Certified correlations of a spin-½ Heisenberg strip with three sites, two triangles and two pentagons per cell

Each cell n ∈ ℤ has spins aₙ, bₙ and cₙ of length ½ (ħ = 1), and

H = Σₙ [−aₙ·bₙ − aₙ·cₙ + 0.75 (aₙ·bₙ₊₁ + cₙ·aₙ₊₂) + 0.25 bₙ·cₙ − bₙ·bₙ₊₁].

Bound the mean of O = bₙ·bₙ₊₁, averaged over n, in every ground state, and then other correlations.

Bounds, including those on probabilities, are rounded outwards (lower ones down, upper ones up). Widths and probabilities come from the printed bounds.

The spectrum of O runs from −0.75 to 0.25. A matrix-product state of bond dimension χ = 48 has energy at most U = −0.9948 per cell. A ground state of H is a trial state for H + tΣₙO, so if that operator's energy is at least L(t), then t⟨O⟩ ≥ L(t) − U.

For t = 1, that operator is the sum of the translates of

K = −0.7 a₂·b₂ − 0.3 a₃·b₃ − a₂·c₂ + 0.75 a₂·b₃ + 0.25 b₂·c₂ + 0.75 c₁·a₃.

The sectors of K begin at −1.332 for total spin 0, −1.328 for 1, −0.774 for 2 and −0.0625 for 3. So ⟨O⟩ ≥ (−1.332 + 0.9948)/1 ≥ −0.338.

Averaged over translations, any state's density matrix on the consecutive sites a₁, b₁, c₁, a₂, b₂, c₂, a₃, b₃, c₃, a₄, b₄ (written a₁…b₄) has equal marginals on its first and last eight spins. Minimizing the energy over all such matrices, at round values of t picked with hindsight from the optimization below, gives:

t | L(t) | ⟨O⟩
−10 | −3.469 | ≤ 0.248
−5 | −2.227 | ≤ 0.247
−2 | −1.492 | ≤ 0.249
0.1 | −1.0146 | ≥ −0.198
0.2 | −0.9992 | ≥ −0.022
0.5 | −0.995 | ≥ −0.001

With t optimized for each side, and shown rounded, the interval closes as follows. Each row rests on separate certificates, which are not printed. At infinite t, H drops out, which leaves a bound on O alone, such as an end of its spectrum. Widths are fractions of the operator's spectral range.

best cluster tried of each length, by L(0) | L(0) | best t (lower, upper) | ⟨O⟩ | width | time
c₁…b₃ | −1.346 | 1.47, −∞ | −0.252 to 0.25 | 50% | 0.06 s
a₁…a₃ | −1.235 | 1.43, −6.3 | −0.225 to 0.248 | 47% | 0.06 s
b₁…c₃ | −1.219 | 1.518, −7.1 | −0.207 to 0.248 | 46% | 0.1 s
c₁…b₄ | −1.044 | 0.77, −5.7 | −0.011 to 0.248 | 26% | 0.2 s
c₁…c₄ | −1.041 | 0.56, −4.8 | −0.002 to 0.247 | 25% | 0.5 s
a₁…b₄ | −1.034 | 0.311, −4.1 | 0.003 to 0.247 | 24% | 3 s

Without any U, a₁…b₄ allows −0.501 to 0.25; with U = −0.757 (χ = 1), −0.225 to 0.25; with U = −0.843 (χ = 2), −0.151 to 0.25; with U = −0.918 (χ = 4), −0.086 to 0.25; with U = −0.975 (χ = 8), −0.031 to 0.25.

The same method bounds other means. The last two columns, from the density matrix that gives L(0) and from the trial state, are uncertified.

operator | spectral range | proved on a₁…b₄ | width | at L(0) | trial state
aₙ·bₙ | 1 | −0.050 to 0.170 | 22% | 0.083 | 0.090
aₙ·cₙ | 1 | 0.084 to 0.244 | 16% | 0.195 | 0.154
aₙ·bₙ₊₁ | 1 | −0.542 to 0.039 | 58% | −0.136 | −0.110
bₙ·cₙ | 1 | −0.385 to 0.146 | 53% | 0.015 | −0.002
bₙ·bₙ₊₁ | 1 | 0.003 to 0.247 | 24% | 0.197 | 0.203
cₙ·aₙ₊₂ | 1 | −0.707 to −0.380 | 33% | −0.613 | −0.621
cₙ·aₙ₊₁ | 1 | −0.123 to 0.082 | 21% | −0.003 | 0.00004
bₙ·aₙ₊₁ | 1 | −0.048 to 0.225 | 27% | 0.084 | 0.072
cₙ·bₙ₊₁ | 1 | −0.421 to 0.054 | 48% | −0.086 | −0.059

These averages over n have consequences. The spins cₙ and aₙ₊₂ are entangled for at least some n, as −0.38 < −0.25, the limit for separable states, and form a singlet with mean probability 63.0 to 95.7%. The signs of ⟨aₙ·bₙ⟩, ⟨aₙ·bₙ₊₁⟩, ⟨bₙ·cₙ⟩, ⟨cₙ·aₙ₊₁⟩, ⟨bₙ·aₙ₊₁⟩ and ⟨cₙ·bₙ₊₁⟩ stay open.